Which solvable potential comes closest to a sum of two powers?

In the continuum in three dimensions, H = −∇² + V(r) (ħ = 1, mass ½), with V(r) = r + 4√r. With n radial nodes, bound the levels (n = 0, ℓ = 3), (n = 1, ℓ = 2), (n = 0, ℓ = 4) and (n = 2, ℓ = 3) by pointwise comparison with solvable potentials. Errors, in brackets, are relative to the kinetic energy.

Bounds are rounded outwards (lower ones down, upper ones up). Errors and the gap come from the printed numbers.

Let U be V plus the centrifugal term. If U − W ≥ c everywhere, min–max puts each level above c plus W's level, and U − W ≤ c puts it below. Each c is proved in interval arithmetic, for rounded parameters. Only some of the forms tried are listed. On each side the last is the best, leaving aside any that barely improves on a simpler one. Errors are measured from the middle of the node count's interval.

For n = 0, ℓ = 3, U = r + 4√r + 12/r², and a validated node count gives 11.8185 < E < 11.8186, with a kinetic energy near 2.88.
- The Coulomb form, W = s(s − 1)/r² − b/r, has the level −b²/(2n + 2s)². With s = 4 and b = 13.3: W = 12/r² − 13.3/r and U − W ≥ 14.138, tightest at r ≈ 2.4. Adding −(13.3/8)² ≈ −2.764 gives E ≥ 11.37 (16%).
- The Pöschl–Teller form, W = α²s(s − 1)/sinh²(αr) − α²b(b + 1) sech²(αr), has the level −α²(b − s − 2n)² if b > s + 2n. With α = 0.24, s = 3.7 and b = 13.3: W = 0.575424/sinh²(0.24r) − 10.954944 sech²(0.24r) and U − W ≥ 17.1093, tightest at r ≈ 3.2. Adding −(0.24·9.6)² ≈ −5.3084 gives E ≥ 11.800 (0.64%).
- From below, the search found no gain from moving s away from 4 in the Coulomb form.
- The oscillator form, W = s(s − 1)/r² + b²r², has the level b(4n + 2s + 1). With s = 4 and b = 0.649: W = 12/r² + 0.421201r² and U − W ≤ 6.204, tightest at r ≈ 2.6. Adding 0.649·9 ≈ 5.841 gives E ≤ 12.05 (8.0%).
- The trigonometric Rosen–Morse form, W = s(s − 1)α²/sin²(αr) − bα cot(αr), has the level −b²/(2n + 2s)² + α²(n + s)² inside a wall at π/α. With α = 0.38, s = 4.99 and b = 14.1: W = 2.87501844/sin²(0.38r) − 5.358 cot(0.38r) and U − W ≤ 10.243, tightest at r ≈ 1.8 and 3.1. Adding 1.8962² − (14.1/9.98)² ≈ 1.5995 gives E ≤ 11.843 (0.85%).
- From above, the search found no gain from moving s away from 4 in the oscillator form.
The gap is 1.5%. This is how far the two best curves lie from U:
r | 1.3 | 1.9 | 2.5 | 3.3 | 4.1
probability inside r | 2% | 16% | 48% | 86% | 98%
Pöschl–Teller, below | 0.0830 | 0.0044 | 0.0109 | 0.0012 | 0.0831
trigonometric Rosen–Morse, above | 0.1206 | 0.0033 | 0.0121 | 0.0022 | 0.1367

For n = 1, ℓ = 2, U = r + 4√r + 6/r², and a validated node count gives 12.7087 < E < 12.7088, with a kinetic energy near 3.12.
- Coulomb, with s = 3 and b = 13.2: W = 6/r² − 13.2/r and U − W ≥ 14.096, tightest at r ≈ 2.4. Adding −(13.2/8)² ≈ −2.723 gives E ≥ 11.37 (43%).
- Pöschl–Teller, with α = 0.24, s = 2.73 and b = 13.8: W = 0.27203904/sinh²(0.24r) − 11.764224 sech²(0.24r) and U − W ≥ 17.3925, tightest at r ≈ 1.3 and 3.7. Adding −(0.24·9.07)² ≈ −4.7385 gives E ≥ 12.654 (1.8%).
- Oscillator, with s = 3 and b = 0.59: W = 6/r² + 0.3481r² and U − W ≤ 6.798, tightest at r ≈ 3.1. Adding 0.59·11 ≈ 6.490 gives E ≤ 13.29 (19%).
- Trigonometric Rosen–Morse, with α = 0.39, s = 4.01 and b = 12.8: W = 1.83586221/sin²(0.39r) − 4.992 cot(0.39r) and U − W ≤ 10.6122, tightest at r ≈ 1.3 and 3.7. Adding 1.9539² − (12.8/10.02)² ≈ 2.1859 gives E ≤ 12.799 (2.9%).

For n = 0, ℓ = 4, U = r + 4√r + 20/r², and a validated node count gives 13.0829 < E < 13.0830, with a kinetic energy near 3.22.
- Coulomb, with s = 5 and b = 17.5: W = 20/r² − 17.5/r and U − W ≥ 15.742, tightest at r ≈ 2.8. Adding −(17.5/10)² ≈ −3.063 gives E ≥ 12.67 (13%).
- Pöschl–Teller, with α = 0.21, s = 4.66 and b = 16: W = 0.75215196/sinh²(0.21r) − 11.9952 sech²(0.21r) and U − W ≥ 18.7399, tightest at r ≈ 2.1. Adding −(0.21·11.34)² ≈ −5.6711 gives E ≥ 13.068 (0.46%).
- Oscillator, with s = 5 and b = 0.59: W = 20/r² + 0.3481r² and U − W ≤ 6.798, tightest at r ≈ 3.1. Adding 0.59·11 ≈ 6.490 gives E ≤ 13.29 (6.4%).
- Trigonometric Rosen–Morse, with α = 0.31, s = 6.39 and b = 20.4: W = 3.30988581/sin²(0.31r) − 6.324 cot(0.31r) and U − W ≤ 11.7247, tightest at r ≈ 2.3 and 3.8. Adding 1.9809² − (20.4/12.78)² ≈ 1.3760 gives E ≤ 13.101 (0.56%).

For n = 2, ℓ = 3, U = r + 4√r + 12/r², and a validated node count gives 15.7280 < E < 15.7281, with a kinetic energy near 3.94.
- Coulomb, with s = 4 and b = 22.4: W = 12/r² − 22.4/r and U − W ≥ 17.353, tightest at r ≈ 3.3. Adding −(22.4/12)² ≈ −3.484 gives E ≥ 13.86 (47%).
- Pöschl–Teller, with α = 0.18, s = 3.62 and b = 20.8: W = 0.30729456/sinh²(0.18r) − 14.691456 sech²(0.18r) and U − W ≥ 21.2801, tightest at r ≈ 1.6 and 5.0. Adding −(0.18·13.18)² ≈ −5.6283 gives E ≥ 15.651 (2.0%).
- Oscillator, with s = 4 and b = 0.484: W = 12/r² + 0.234256r² and U − W ≤ 8.266, tightest at r ≈ 4.2. Adding 0.484·17 ≈ 8.228 gives E ≤ 16.50 (20%).
- Trigonometric Rosen–Morse, with α = 0.3, s = 5.43 and b = 19.9: W = 2.164941/sin²(0.3r) − 5.97 cot(0.3r) and U − W ≤ 12.672, tightest at r ≈ 1.6 and 5.0. Adding 2.229² − (19.9/14.86)² ≈ 3.175 gives E ≤ 15.85 (3.1%).

By these comparisons, the step from (n = 0, ℓ = 3) up to (n = 1, ℓ = 2) is between 0.81 and 1.00, which proves their order.